Sums of squares for the gap of an AKLT chain with biaxial anisotropy

On an infinite chain with the Cartesian spin-1 states |x⟩, |y⟩, |z⟩, Ω has amplitudes ⋯A(s₁)A(s₂)⋯, where
A(x) = [[0,2], [2,0]]
A(y) = [[0,3], [−3,0]]
A(z) = [[5,0], [0,−5]]
In H = Σhᵢ, each h projects 2 adjacent sites on the kernel of their density matrix in Ω. Bound the bulk gap Δ.

All bounds are rounded outwards (lower ones down, upper ones up). The percentage width comes from the printed bounds, as does the factor after “at least”, which is rounded down.

The entries of A(s₁)A(s₂) give the 2-site states that occur in Ω:
(1,1): 4|xx⟩ − 6|xy⟩ + 6|yx⟩ − 9|yy⟩ + 25|zz⟩
(1,2): −10|xz⟩ − 15|yz⟩ + 10|zx⟩ + 15|zy⟩
(2,1): 10|xz⟩ − 15|yz⟩ − 10|zx⟩ + 15|zy⟩
(2,2): 4|xx⟩ + 6|xy⟩ − 6|yx⟩ − 9|yy⟩ + 25|zz⟩
They span 4 of 9 dimensions. Products of length 2 span all 2×2 matrices and 3 sites have exactly 4 zero-energy states. So on any longer stretch those differ only by their end indices, and Ω is the infinite chain's only one. The range of h, split into the parts P that it does not mix, is the orthogonal complement, spanned by these orthogonal vectors (squared norms in brackets):
P₁: φ₁ = 4|xx⟩ − |yy⟩ − |zz⟩ (18); φ₂ = 17|xx⟩ + 52|yy⟩ + 16|zz⟩ (3249)
P₂: φ₃ = |xy⟩ + |yx⟩ (2)
P₃: φ₄ = |xz⟩ + |zx⟩ (2)
P₄: φ₅ = |yz⟩ + |zy⟩ (2)

The transfer map E(X) = ΣA(s)XA(s)ᵀ is [[25,13], [13,25]] on X₁₁,X₂₂ and [[−25,−5], [−5,−25]] on X₁₂,X₂₁. From (x + 30)(x + 20)(x − 12)(x − 38) = 0 its top eigenvalue is λ = 38, with left eigenvector L = diag(1, 1) and right R = diag(1, 1). The next in modulus is −30, so the correlation length is 4.23.

Upper bound. Superpose, with phases zˣ = e^(ikx), the states in which site x has B in place of A, where B(x) = 0, B(y) = 4e₁₁, B(z) = 3e₁₂ − 3e₂₁ in matrix units eᵢⱼ. A term of H feels only the copies with B under it, and each φ contributes:
φ | N = ⟨φ|BA + zAB⟩ | tr(N†LNR)/‖φ‖²
φ₁ | (3−15z)e₁₂ + (15−3z)e₂₁ | 26 − 10 cos k
φ₂ | (384+240z)e₁₂ + (−240−384z)e₂₁ | 45568/361 + (40960/361) cos k
φ₃ | 8e₁₂ + 8ze₂₁ | 64
φ₄ | (6−6z)e₁₁ + (−6+6z)e₂₂ | 72 − 72 cos k
φ₅ | (11+11z)e₁₁ + (−9−9z)e₂₂ | 202 + 202 cos k
The sum 490.23 + (84280/361) cos k, over λ²tr(LR) = 2888, is the energy per site: 0.08891 at k = π. Copies 0,1,2,3 sites apart overlap by 17/38, −405/1444, 0.228, −0.183, and the Fourier sum of all overlaps is the squared norm per site, 493/152. So Δ ≤ 0.0275. The single mode Σₓe^(ikx)(Oₓ − ⟨O⟩)Ω with O = |z⟩⟨y| and k = π gives 0.0779. Optimizing B on 1, 2, 3, 4, 5 sites (8, 24, 72, 216, 648 parameters, 2 s) gives Δ ≤ 0.0273, 0.0272, 0.0272, 0.0272, 0.0272 at k = π.

A short certificate, checked exactly, is M = 0.5{h₁,h₂} + 0.5{h₂,h₃} + {h₁,h₃} + ΣᵢΣ_P aᵢ(P) Pᵢ ≥ 0, where h = ΣP:
P | a₁, a₂, a₃ | 1 − Σa
P₁ | 0.25, 0.49, 0.244 | 0.016
P₂ | 0.25, 0.485, 0.249 | 0.016
P₃ | 0.244, 0.497, 0.243 | 0.016
P₄ | 0.11, 0.75, 0.124 | 0.016
The anticommutators have total weight 1 at each distance up to 2, as in H², and farther terms commute and have products ≥ 0. So the translates of M add up to at most H² − 0.016H, and Δ ≥ 0.016.

Lower bounds. Let εₘ be the least nonzero level of m consecutive terms with open ends. Terms more than 1 apart commute, so their products are ≥ 0, and ‖h‖ ≤ 1. Squaring the block and adding its translates, as Knabe did, then gives Δ ≥ (mεₘ − 1)/(m − 1), which no length below makes positive. Gosset and Mozgunov's weights j(m + 1 − j) on the terms give (35/32)(ε₅ − 1/7) at m = 5. More flexibly, a semidefinite program makes Σᵢⱼhᵢhⱼ/(m − |i − j|) − γΣhᵢ/m + Y⊗1 − 1⊗Y ≥ 0 on the block, where Y acts on the excited states of m − 1 terms, within each class of strings that they connect. Over all translates Y cancels and only distant products are missing, so H² ≥ γH and Δ ≥ γ.
m | largest matrix | εₘ ≥ | Gosset–Mozgunov | unknowns in Y | γ | seconds
2 | 7 | 1/2 | none | 6 | none | 0.01
3 | 21 | 0.3038 | 0.00527 | 78 | 0.0164 | 0.05
4 | 61 | 0.2085 | 0.0101 | 780 | 0.0227 | 0.4
5 | 183 | 0.1551 | 0.0133 | 7260 | 0.0255 | 64

What mattered at m = 4. Each version of that inequality is limited by a worst block state (uncertified), whose products at distance 0, 1, … add up to about the best γ, in units of its energy. With Y = 0 it has 14, 36, 36, 14% of its energy on successive terms, whereas Y forces equal shares.
version | % of its energy in the leading parts of h | products by distance | γ
Y = 0 | P₃: 62, P₂: 32, P₁: 6, the rest: <1 | 1.000, −1.056, 0.0004, ≈0 | none
no products beyond distance 1 | P₃: 43, P₁: 37, P₂: 18, P₄: 2 | 1.0000, −0.9795 | 0.0205
full | P₃: 64, P₂: 30, P₁: 6, the rest: <1 | 1.0000, −0.9772, ≈0, ≈0 | 0.0227
The best trial state puts 19, 22, 59, <1% of its energy in P₁, P₂, P₃, P₄.

So 0.0255 ≤ Δ ≤ 0.0272, a width of 6.3% of the upper bound. The level ε₅ exceeds Δ by a factor of at least 5.7. A ring of 9 sites has gap 0.0859 (uncertified), but these bounds are for the infinite chain.